Lower bounds from smaller clusters, for a trion on a neutral donor with hole mass 1 and electron masses 1.5, 1 and 1

Five point charges move in continuous three-dimensional space, with H = Σ pᵢ²/2mᵢ + Σᵢ<ⱼ qᵢqⱼ/rᵢⱼ and ħ = 1. Particles 1 to 5 have charges +1, −1, +1, −1, −1 and masses ∞, 1.5, 1, 1, 1. E is the bottom of the spectrum, with identical particles symmetric in space. Labels such as 12 name groups of particles. Bound E by splitting H.

Bounds are rounded outwards (lower ones down, upper ones up). Gaps, and percentages of them, come from the printed numbers.

If H is split into pieces, E is at least the sum of their ground energies. An attraction −g/r with kinetic energy νk²/2, where the momentum k is conjugate to the separation, has the ground energy −g²/(2ν). An isolated pair has ν = 1/mᵢ + 1/mⱼ:
attracting pairs | g | ν | energy alone
12 | 1 | 2/3 | −0.75
14, 15 | 1 | 1 | −0.5
23 | 1 | 5/3 | −0.3
34, 35 | 1 | 2 | −0.25

Drop the repulsions (13, 24, 25, 45) and divide each particle's kinetic energy equally among its attractions. Rounded down, the pairs get ν₁₂ = 1/3; ν₁₄ = ν₁₅ = 0.5; ν₂₃ = 2/3; ν₃₄ = ν₃₅ = 5/6, so E ≥ −½[1/(1/3) + 2 × 1/0.5 + 1/(2/3) + 2 × 1/(5/6)] = −5.4500. Better, particle 2 gives 0.92 to 12 and 0.08 to 23; 3 gives 0.56 to 23, 0.22 to 34 and 0.22 to 35; 4 gives 0.61 to 14 and 0.39 to 34; 5 gives 0.61 to 15 and 0.39 to 35. Then ν₁₂ = ν₂₃ = 0.6133; ν₁₄ = ν₁₅ = ν₃₄ = ν₃₅ = 0.61, and E ≥ −½[2 × 1/0.6133 + 4 × 1/0.61] ≥ −4.9093.

Any combination Σcₙpₙ with cⱼ − cᵢ = 1 (and c₁ = 0) is conjugate to the separation of i and j. A semidefinite program picks
k₁₂ = p₂ + 0.223p₃ + 0.052p₄ + 0.052p₅, ν₁₂ = 0.566
k₁₄ = 0.03p₂ + 0.174p₃ + p₄ + 0.042p₅, ν₁₄ = 0.75
k₁₅ = 0.03p₂ + 0.174p₃ + 0.042p₄ + p₅, ν₁₅ = 0.75
k₂₃ = −0.323p₂ + 0.677p₃ + 0.106p₄ + 0.106p₅, ν₂₃ = 0.879
k₃₄ = −0.057p₂ − 0.516p₃ + 0.484p₄ − 0.078p₅, ν₃₄ = 0.98
k₃₅ = −0.057p₂ − 0.516p₃ − 0.078p₄ + 0.484p₅, ν₃₅ = 0.98
To three decimals, Σνk² is 0.665p₂² + 0.998p₃² + 0.998p₄² + 0.998p₅² − 0.001p₂·p₃ + 0.001p₃·p₄ + 0.001p₃·p₅ + 0.001p₄·p₅, and twice the kinetic energy is 0.667p₂² + p₃² + p₄² + p₅². Unrounded, the latter minus the former is positive semidefinite. So E ≥ −½[1/0.566 + 2 × 1/0.75 + 1/0.879 + 2 × 1/0.98] ≥ −3.8060.

A triple can also keep part of a repulsion. Each takes a positive part of the kinetic form, which fixes its three ν (rounded here, with their shares of the isolated values; the rest of each is spent in triples that lack that pair). Its energy is at least inf (hφ)/φ for its Hamiltonian h and any φ > 0 (Barta). Here log φ is a polynomial of 255 terms in compactified distances, and Bernstein expansions verify the infimum. With optimized shares:
124 (and likewise 125): potential −0.4/r₁₂ − 0.55/r₁₄ + 0.54/r₂₄, with ν₁₂ = 0.2458 (37%), ν₁₄ = 0.4642 (46%), ν₂₄ = 0.6238 (37%). Its pair 14 alone would have −0.3258, and the triple is above −0.32877.
145: potential −0.2/r₁₄ − 0.2/r₁₅ + 0.42/r₄₅, with ν₁₄ = 0.1731 (17%), ν₁₅ = 0.1731 (17%), ν₄₅ = 0.2335 (12%). Its pair 14 alone would have −0.1155, and the triple is above −0.11578.
123: potential −0.2/r₁₂ − 0.29/r₂₃ + 0.31/r₁₃, with ν₁₂ = 0.1535 (23%), ν₂₃ = 0.3226 (19%), ν₁₃ = 0.0312 (3.1%). Its pair 23 alone would have −0.1303, and the triple is above −0.13220.
234 (and likewise 235): potential −0.355/r₂₃ − 0.4/r₃₄ + 0.46/r₂₄, with ν₂₃ = 0.4292 (26%), ν₃₄ = 0.5449 (27%), ν₂₄ = 0.0103 (0.62%). Its pair 34 alone would have −0.1468, and the triple is above −0.14805.
345: potential −0.3/r₃₄ − 0.3/r₃₅ + 0.58/r₄₅, with ν₃₄ = 0.3952 (20%), ν₃₅ = 0.3952 (20%), ν₄₅ < 0.0001. Its pair 34 alone would have −0.1139, and the triple is above −0.11403.
134 (and likewise 135): potential −0.25/r₁₄ − 0.3/r₃₄ + 0.345/r₁₃, with ν₁₄ = 0.2847 (28%), ν₃₄ = 0.4100 (21%), ν₁₃ = 0.0114 (1.1%). Its pair 14 alone would have −0.1098, and the triple is above −0.11061.
So E ≥ −2 × 0.32877 − 0.11578 − 0.13220 − 2 × 0.14805 − 0.11403 − 2 × 0.11061 ≥ −1.5369.

From above, 300 correlated Gaussians give E ≤ −1.0214, in ball arithmetic. Relative to that energy:
pieces | E ≥ | gap | seconds
pairs, equal shares | −5.4500 | 434% | –
pairs, tuned shares | −4.9093 | 381% | –
pairs, mixed momenta | −3.8060 | 273% | 0.05
triples | −1.5369 | 50% | 180
Thus −1.5369 ≤ E ≤ −1.0214, from the row for triples. Triples close 81% of the gap that pairs leave.

The rest is uncertified. The triples' own trial energies add up to −1.5247, so up to about 2.4% of their gap comes from bounding them, and the rest from the splitting. With the repulsions dropped, the best triples would give about −3.66. In the Gaussian state the repulsion is 0.289 (13), 0.516 (24, 25) and 0.189 (45), or 36% of the pairs' gap of 2.7846. Each triple's mean in that state exceeds its bound. The last column is the loss, relative to |E|, of the best splitting without that triple and its copies.
triple | mean | excess, over all copies | loss without it
124 (×2) | −0.30317 | 0.05120 | 30%
145 | −0.01586 | 0.09992 | 5.3%
123 | −0.11844 | 0.01376 | 9.2%
234 (×2) | −0.06742 | 0.16126 | 18%
345 | −0.04933 | 0.06470 | 7.0%
134 (×2) | −0.04832 | 0.12458 | 13%

The relaxations' optimal ⟨1/r⟩, beside the Gaussian state's:
pairs | coupling | pairs' optimum | triples' optimum | Gaussians
12 | −1 | 1.77 | 0.87 | 1.40
13 | +1 | dropped | 0.11 | 0.289
14, 15 | −1 | 1.33 | 0.57 | 0.305
23 | −1 | 1.14 | 0.43 | 0.300
24, 25 | +1 | dropped | 0.022 | 0.258
34, 35 | −1 | 1.02 | 0.38 | 0.362
45 | +1 | dropped | under 0.007 | 0.189